A massless particle in a cored logarithmic potential in two dimensions: local-energy bounds for a nonlocal operator

In the continuum in two dimensions (ħ = c = 1), H = |p| + V(r), where |p| = √(−∇²) and V = 50 ln(1 + r²). Bound the lowest level E for m = 0, |m| = 1 and |m| = 3. Gaps are relative to the kinetic energy.

Bounds are rounded outwards (lower ones down, upper ones up). Gaps come from the printed numbers.

Dividing out r^|m| turns each sector into the radial problem in D = 2 + 2|m| dimensions. The kernel of |p| is negative off the diagonal, so Barta's inequality survives: E ≥ inf L, with L = V + (|p|ψ)/ψ, for any positive ψ. Take ψ = z^h Q(z), with z = a²/(a² + r²), h = (D + 1)/2 and a polynomial Q. Since z^h is the Poisson kernel, |p| acts on it by a derivative in a, and further derivatives give |p|z^(h+j) = z^h Tⱼ(z)/a, with T₀ = 2hz − 1 and Tⱼ₊₁ = Tⱼ + [Tⱼ/2 − (1 − z)(hTⱼ + zTⱼ′)]/(h + j). For each number of terms, a is chosen anew and linear programs choose Q, which is rounded to integers, and interval arithmetic proves each infimum. The tables show L at a few radii, the Ritz upper bound from the same functions, and the gap between the two bounds.

For m = 0, D = 2, and the recursion starts with T₀ = −1 + 3z, T₁ = −1/3 − 2z + 5z², T₂ = −1/5 − 3z/5 − 3z² + 7z³ and T₃ = −1/7 − 12z/35 − 6z²/7 − 4z³ + 9z⁴.
- a = 0.3 and Q = 1 give L = V + (−10 + 30z)/3 ≥ 5.53, tightest at r ≈ 0.22. This ψ has ⟨|p|⟩ = 10/3 and ⟨V⟩ ≈ 3.7674.
- a = 0.4 and Q = 1 + 203z give L = V + (−1030 − 6045z + 15225z²)/(6Q) ≥ 5.85, tightest at r ≈ 0.24.
- a = 0.6 and Q = 13 − 50z + 58z² give L = V + (−119 + 1563z − 6360z² + 6090z³)/(9Q) ≥ 6.21, tightest at r ≈ 0.076.
- a = 0.5 and Q = 33 − 202z + 453z² − 164z³ give L = V + (−6896 + 60360z − 467970z² + 803670z³ − 309960z⁴)/(105Q) ≥ 6.282, tightest at r ≈ 0.23 and 0.54.
- a = 0.5 and Q = 1 + 258z − 1643z² + 5505z³ − 4579z⁴ + 1247z⁵ give L ≥ 6.2995, tightest at r ≈ 0.12 and 0.30.
terms | L(0.03) | L(0.1) | L(0.2) | L(0.4) | L(1) | lower | upper | gap | lower bound's time
1 | 6.61 | 6.16 | 5.55 | 7.69 | 32.15 | 5.53 | 7.101 | 38% | 5 ms
2 | 6.63 | 6.37 | 5.92 | 7.02 | 25.61 | 5.85 | 6.328 | 12% | 0.1 s
3 | 6.211 | 6.211 | 6.231 | 6.263 | 33.56 | 6.21 | 6.3450 | 3.3% | 0.1 s
4 | 6.287 | 6.289 | 6.283 | 6.324 | 26.95 | 6.282 | 6.3042 | 0.54% | 0.1 s
6 | 6.3015 | 6.2997 | 6.3007 | 6.3066 | 12.451 | 6.2995 | 6.30189 | 0.058% | 0.2 s
With up to eight terms Ritz reaches 6.30187, which leaves a gap of 0.057% of the kinetic energy, itself about 4.14.

For |m| = 1, D = 4, and the recursion starts with T₀ = −1 + 5z, T₁ = −1/5 − 2z + 7z², T₂ = −3/35 − 3z/7 − 3z² + 9z³ and T₃ = −1/21 − 4z/21 − 2z²/3 − 4z³ + 11z⁴.
- a = 0.4 and Q = 1 give L = V + (−5 + 25z)/2 ≥ 9.45, tightest at r ≈ 0.21. This ψ has ⟨|p|⟩ = 5 and ⟨V⟩ ≈ 6.8468.
- a = 0.3 and Q = 7 − 4z give L = V + (−62 + 430z − 280z²)/(3Q) ≥ 9.77, tightest at r ≈ 0 and 0.27.
- a = 0.6 and Q = 14 − 59z + 71z² give L = V + (−290 + 5515z − 21910z² + 22365z³)/(21Q) ≥ 10.306, tightest at r ≈ 0.52.
- a = 0.5 and Q = 20 − 142z + 337z² − 146z³ give L = V + (−2842 + 56150z − 400610z² + 759570z³ − 337260z⁴)/(105Q) ≥ 10.353, tightest at r ≈ 0 and 0.30.
- a = 0.5 and Q = 1 + 808z − 6458z² + 20871z³ − 19509z⁴ + 6009z⁵ give L ≥ 10.3817, tightest at r ≈ 0.17 and 0.35.
terms | L(0.05) | L(0.15) | L(0.3) | L(0.6) | L(1.5) | lower | upper | gap | lower bound's time
1 | 9.93 | 9.57 | 9.81 | 16.72 | 57.26 | 9.45 | 11.847 | 35% | 3 ms
2 | 9.92 | 10.13 | 9.84 | 16.06 | 56.70 | 9.77 | 10.719 | 14% | 90 ms
3 | 10.393 | 10.337 | 10.341 | 10.837 | 59.68 | 10.306 | 10.4360 | 1.9% | 0.1 s
4 | 10.363 | 10.394 | 10.354 | 10.422 | 58.40 | 10.353 | 10.3903 | 0.55% | 0.2 s
6 | 10.4153 | 10.3829 | 10.3839 | 10.3981 | 48.55 | 10.3817 | 10.38676 | 0.074% | 0.2 s
With up to eight terms Ritz reaches 10.38673, which leaves a gap of 0.074% of the kinetic energy, itself about 6.80.

For |m| = 3, D = 8, and the recursion starts with T₀ = −1 + 9z, T₁ = −1/9 − 2z + 11z², T₂ = −1/33 − 3z/11 − 3z² + 13z³ and T₃ = −5/429 − 12z/143 − 6z²/13 − 4z³ + 15z⁴.
- a = 0.4 and Q = 1 give L = V + (−5 + 45z)/2 ≥ 16.02, tightest at r ≈ 0.35. This ψ has ⟨|p|⟩ = 10 and ⟨V⟩ ≈ 7.1549.
- a = 0.5 and Q = 1 + 1008z give L = V + (−226 − 4014z + 22176z²)/Q ≥ 16.16, tightest at r ≈ 0.32.
- a = 0.6 and Q = 5 − 26z + 37z² give L = V + (−1600 + 43020z − 196515z² + 238095z³)/(297Q) ≥ 16.638, tightest at r ≈ 0.35.
- a = 0.6 and Q = 10 − 49z + 73z² − 20z³ give L = V + (−42050 + 1092465z − 4818330z² + 6621615z³ − 1930500z⁴)/(3861Q) ≥ 16.671, tightest at r ≈ 0.33 and 0.56.
terms | L(0.06) | L(0.2) | L(0.4) | L(0.8) | L(2) | lower | upper | gap | lower bound's time
1 | 19.68 | 17.46 | 16.17 | 26.73 | 78.84 | 16.02 | 17.155 | 10% | 4 ms
2 | 17.64 | 16.67 | 16.47 | 26.13 | 74.08 | 16.16 | 16.801 | 5.9% | 80 ms
3 | 17.405 | 16.952 | 16.667 | 21.08 | 81.28 | 16.638 | 16.763 | 1.1% | 0.1 s
4 | 17.046 | 16.804 | 16.695 | 25.70 | 81.23 | 16.671 | 16.7506 | 0.73% | 0.2 s
With up to eight terms Ritz reaches 16.7448, which leaves a gap of 0.68% of the kinetic energy, itself about 10.9.

The step from m = 0 to |m| = 1 is between 4.0798 and 4.0873.